Handy–Bessis bounds for the double well x¹⁰ − 0.25x⁸ − x⁶ + 6x⁴ − 2x²

A particle on the whole line has H = ½p² + V, with V = x¹⁰ − 0.25x⁸ − x⁶ + 6x⁴ − 2x² and ħ = m = 1. V has local minima of −0.172 at x ≈ ±0.418; a local maximum of 0 at x = 0. Bound the lowest level, E₀.

Bounds, including derived ones, are rounded outwards (lower ones down, upper ones up). Widths come from the printed numbers.

The lowest state has no node, so μₜ = ∫xᵗψ dx are the moments of a positive measure. For a test function h, (H − E)h = R with
  R = −0.5h″ + (x¹⁰ − 0.25x⁸ − x⁶ + 6x⁴ − 2x² − E)h.
At E = E₀, ∫Rψ dx = 0. Taking h = xᵗ for even t gives
  μₜ₊₁₀ − 0.25μₜ₊₈ − μₜ₊₆ + 6μₜ₊₄ − 2μₜ₊₂ − Eμₜ − 0.5t(t − 1)μₜ₋₂ = 0
With μ₀ = 1, in terms of E, μ₂, μ₄, μ₆ and μ₈,
  μ₁₀ = E + 2μ₂ − 6μ₄ + μ₆ + 0.25μ₈
  μ₁₂ = (16 + 4E + 8μ₂ + 16Eμ₂ + 8μ₄ − 92μ₆ + 17μ₈)/16
  μ₁₄ = (16 + 68E + 520μ₂ + 16Eμ₂ − 376μ₄ + 64Eμ₄ + 100μ₆ − 351μ₈)/64
  μ₁₆ = (272 − 1404E − 2424μ₂ + 272Eμ₂ + 12808μ₄ + 64Eμ₄ − 2908μ₆ + 256Eμ₆ + 49μ₈)/256
  μ₁₈ = (−5616 + 196E + 6920μ₂ − 5616Eμ₂ − 8568μ₄ + 1088Eμ₄ + 64740μ₆ + 256Eμ₆ − 11583μ₈ + 1024Eμ₈)/1024

Their Hankel matrix must be positive. For instance,
  μ₆μ₁₀ − μ₈² = Eμ₆ + 2μ₂μ₆ − 6μ₄μ₆ + μ₆² + 0.25μ₆μ₈ − μ₈² ≥ 0
  μ₈μ₁₂ − μ₁₀² = −E² − 4Eμ₂ + 12Eμ₄ − 2Eμ₆ + μ₈ − 0.25Eμ₈ − 4μ₂² + 24μ₂μ₄ − 4μ₂μ₆ − 0.5μ₂μ₈ + Eμ₂μ₈ − 36μ₄² + 12μ₄μ₆ + 3.5μ₄μ₈ − μ₆² − 6.25μ₆μ₈ + μ₈² ≥ 0
Where that fails, some h has R > 0, which the integral above forbids at E₀. At E = 0.5,
  h = x⁴ − 4x² + 4.5
  h″ = 12x² − 8
  R = x¹⁴ − 4.25x¹² + 4.5x¹⁰ + 8.875x⁸ − 30.5x⁶ + 34.5x⁴ − 13x² + 1.75
R is positive, with minimum 0.21 at x ≈ ±0.528. As h > 0 too, the local energy E + R/h exceeds E, and E₀ > 0.5 (Barta).
At E = 1.2,
  h = x⁶ − 10x⁴ + 32x² − 27
  h″ = 30x⁴ − 120x² + 64
  R = x¹⁶ − 10.25x¹⁴ + 33.5x¹² − 19x¹⁰ − 87.25x⁸ + 237.8x⁶ − 229x⁴ + 75.6x² + 0.4
R is positive, with minimum 0.40 at x = 0. Here h changes sign at x ≈ ±1.14. Kept only where h < 0, so that hR < 0, the test function is a trial state of energy below E, so E₀ < 1.2.
The table has the best bounds found as more moments are used, each with an exactly checked h. Diagonalization guides the search for E. The interval's width is relative to the first excitation energy, E₁ − E₀ ≈ 2.65.

moments up to | largest parity block | E₀ | width | seconds
x¹⁰ | 3 | ≥ −0.2 | — | 0.03
x¹² | 4 | ≥ −0.2 | — | 0.03
x¹⁴ | 4 | ≥ 0.61 | — | 0.04
x¹⁶ | 5 | [0.65, 1.14] | 0.18 | 0.04
x²⁰ | 6 | [0.837, 0.94] | 0.039 | 0.05
x²⁴ | 7 | [0.8537, 0.8587] | 0.0019 | 0.07
x²⁸ | 8 | [0.8540, 0.85583] | 6.9×10⁻⁴ | 0.06
x³² | 9 | [0.855413, 0.85550] | 3.3×10⁻⁵ | 0.08
x⁴⁰ | 11 | [0.8554393, 0.8554420] | 1.0×10⁻⁶ | 0.1

Any positive factor may multiply both the measure and the test function, which changes the recursion. With moments up to x²⁰, and factors scaled to the diagonalized state's size:

factor | E₀ | width
exp(−0.6x²) | [0.8523, 0.8578] | 0.0021
exp(−1.4x²) | [0.8527, 0.865] | 0.0046
exp(−3x²) | [0.829, 0.8596] | 0.012
exp(−0.6x⁴) | [0.8515, 0.867] | 0.0058
exp(−1.5x⁴) | [−2.8, 0.873] | 1.4
exp(−4x⁴) | ≤ 1.14 | —

With the factor exp(−0.6x²),
  R = −0.5h″ + 1.2xh′ + (x¹⁰ − 0.25x⁸ − x⁶ + 6x⁴ − 2.72x² + 0.6 − E)h
  μₜ₊₁₀ − 0.25μₜ₊₈ − μₜ₊₆ + 6μₜ₊₄ − 2.72μₜ₊₂ + [0.6(2t + 1) − E]μₜ − 0.5t(t − 1)μₜ₋₂ = 0
At E = 0.77,
  h = x⁶ − 2.3x⁴ − x² + 4.9
  h′ = 6x⁵ − 9.2x³ − 2x
  h″ = 30x⁴ − 27.6x² − 2
  R = x¹⁶ − 2.55x¹⁴ − 1.425x¹² + 13.45x¹⁰ − 16.745x⁸ + 2.386x⁶ + 6.471x⁴ − 1.758x² + 0.167
R is positive, with minimum 0.048 at x ≈ ±0.370. Also h > 0, so E₀ > 0.77.
At E = 0.859,
  h = x⁸ − 6.6x⁶ + 11.44x⁴ + 5.3x² − 20.65
  h′ = 8x⁷ − 39.6x⁵ + 45.76x³ + 10.6x
  h″ = 56x⁶ − 198x⁴ + 137.28x² + 10.6
  R = x¹⁸ − 6.85x¹⁶ + 12.09x¹⁴ + 15.04x¹² − 75.735x¹⁰ + 95.7955x⁸ − 52.4774x⁶ + 12.63304x⁴ − 1.1247x² + 0.04835
R is positive, with minimum 0.0078 at x ≈ ±0.685. Here h changes sign at x ≈ ±1.57, so E₀ < 0.859.

moments up to | E₀ with this factor | width | seconds
x¹⁰ | ≥ 0.2 | — | 0.02
x¹² | [0.2, 1.25] | 0.40 | 0.03
x¹⁴ | [0.3, 1.22] | 0.35 | 0.04
x¹⁶ | [0.79, 1.22] | 0.16 | 0.04
x²⁰ | [0.8523, 0.8578] | 0.0021 | 0.05
x²⁴ | [0.8531, 0.8573] | 0.0016 | 0.06
x²⁸ | [0.85513, 0.85564] | 1.9×10⁻⁴ | 0.07
x³² | [0.855419, 0.85549] | 2.7×10⁻⁵ | 0.09
x⁴⁰ | [0.8554389, 0.8554408] | 7.2×10⁻⁷ | 0.1

Together, these bounds put E₀ in [0.8554393, 0.8554408]. E₀ is concave in the coefficient of x⁶ in V, with slope ⟨x⁶⟩. The same method gives E₀ ≥ 0.8366832 at −1.3 and E₀ ≥ 0.8732086 at −0.7. The chords to E₀ ≤ 0.8554408 at −1 put ⟨x⁶⟩ in [0.0592, 0.0626], and diagonalization gives 0.0608.

Perturbation theory about the oscillator 3.92x², whose lowest state is exp(−1.4x²), multiplies that state by 1 + h₁ + h₂ + …, with
  h₁ = (2604167x² − 3634050x⁴ − 254800x⁶ − 372400x⁸ − 219520x¹⁰)/6146560
Its partial sums, of the terms as rounded, compare with the best bounds on E₀ as follows.

order | energy term | sum | (sum − nearer bound)/(E₁ − E₀)
0 and 1 | ≈ 0.976 | 0.976 | 0.045
2 | ≈ −1.518 | −0.542 | −0.53
3 | ≈ 103.199 | 102.657 | 38

Let E* be the lowest level for odd states. With test functions x exp(−0.6x²) h,
  R = −0.5h″ + (1.2x − x⁻¹)h′ + (x¹⁰ − 0.25x⁸ − x⁶ + 6x⁴ − 2.72x² + 1.8 − E)h
  μₜ₊₁₀ − 0.25μₜ₊₈ − μₜ₊₆ + 6μₜ₊₄ − 2.72μₜ₊₂ + [0.6(2t + 3) − E]μₜ − 0.5t(t + 1)μₜ₋₂ = 0
  μ₁₀ = −1.8 + E + 2.72μ₂ − 6μ₄ + μ₆ + 0.25μ₈
  μ₁₂ = (1020 + 100E − 1408μ₂ + 400Eμ₂ + 488μ₄ − 2300μ₆ + 425μ₈)/400
  μ₁₄ = (−1860 + 1700E + 18944μ₂ + 400Eμ₂ − 19672μ₄ + 1600Eμ₄ + 3652μ₆ − 8775μ₈)/1600
At E = 3.49,
  h = x¹⁰ − 11x⁸ + 41x⁶ − 40x⁴ − 76x² + 133.6
  h′ = 10x⁹ − 88x⁷ + 246x⁵ − 160x³ − 152x
  h″ = 90x⁸ − 616x⁶ + 1230x⁴ − 480x² − 152
  R = x²⁰ − 11.25x¹⁸ + 42.75x¹⁶ − 33.25x¹⁴ − 175.72x¹² + 478.83x¹⁰ − 450.93x⁸ + 141.11x⁶ + 22.92x⁴ − 17.352x² + 2.216
R is positive, with minimum 0.026 at x ≈ ±0.945. Also h > 0, so E* > 3.49.
At E = 3.56,
  h = x⁸ − 5x⁶ + 5.2x⁴ + 11x² − 18.87
  h′ = 8x⁷ − 30x⁵ + 20.8x³ + 22x
  h″ = 56x⁶ − 150x⁴ + 62.4x² + 22
  R = x¹⁸ − 5.25x¹⁶ + 5.45x¹⁴ + 20.7x¹² − 59.54x¹⁰ + 46.3575x⁸ + 7.526x⁶ − 22.332x⁴ + 6.3664x² + 0.2112
R is positive, with minimum 0.028 at x ≈ ±0.797. Here h changes sign at x ≈ ±1.42, so E* < 3.56.
Moments up to x⁴⁰ put E* in [3.5034792, 3.503487], and E* − E₀ in [2.6480384, 2.6480477].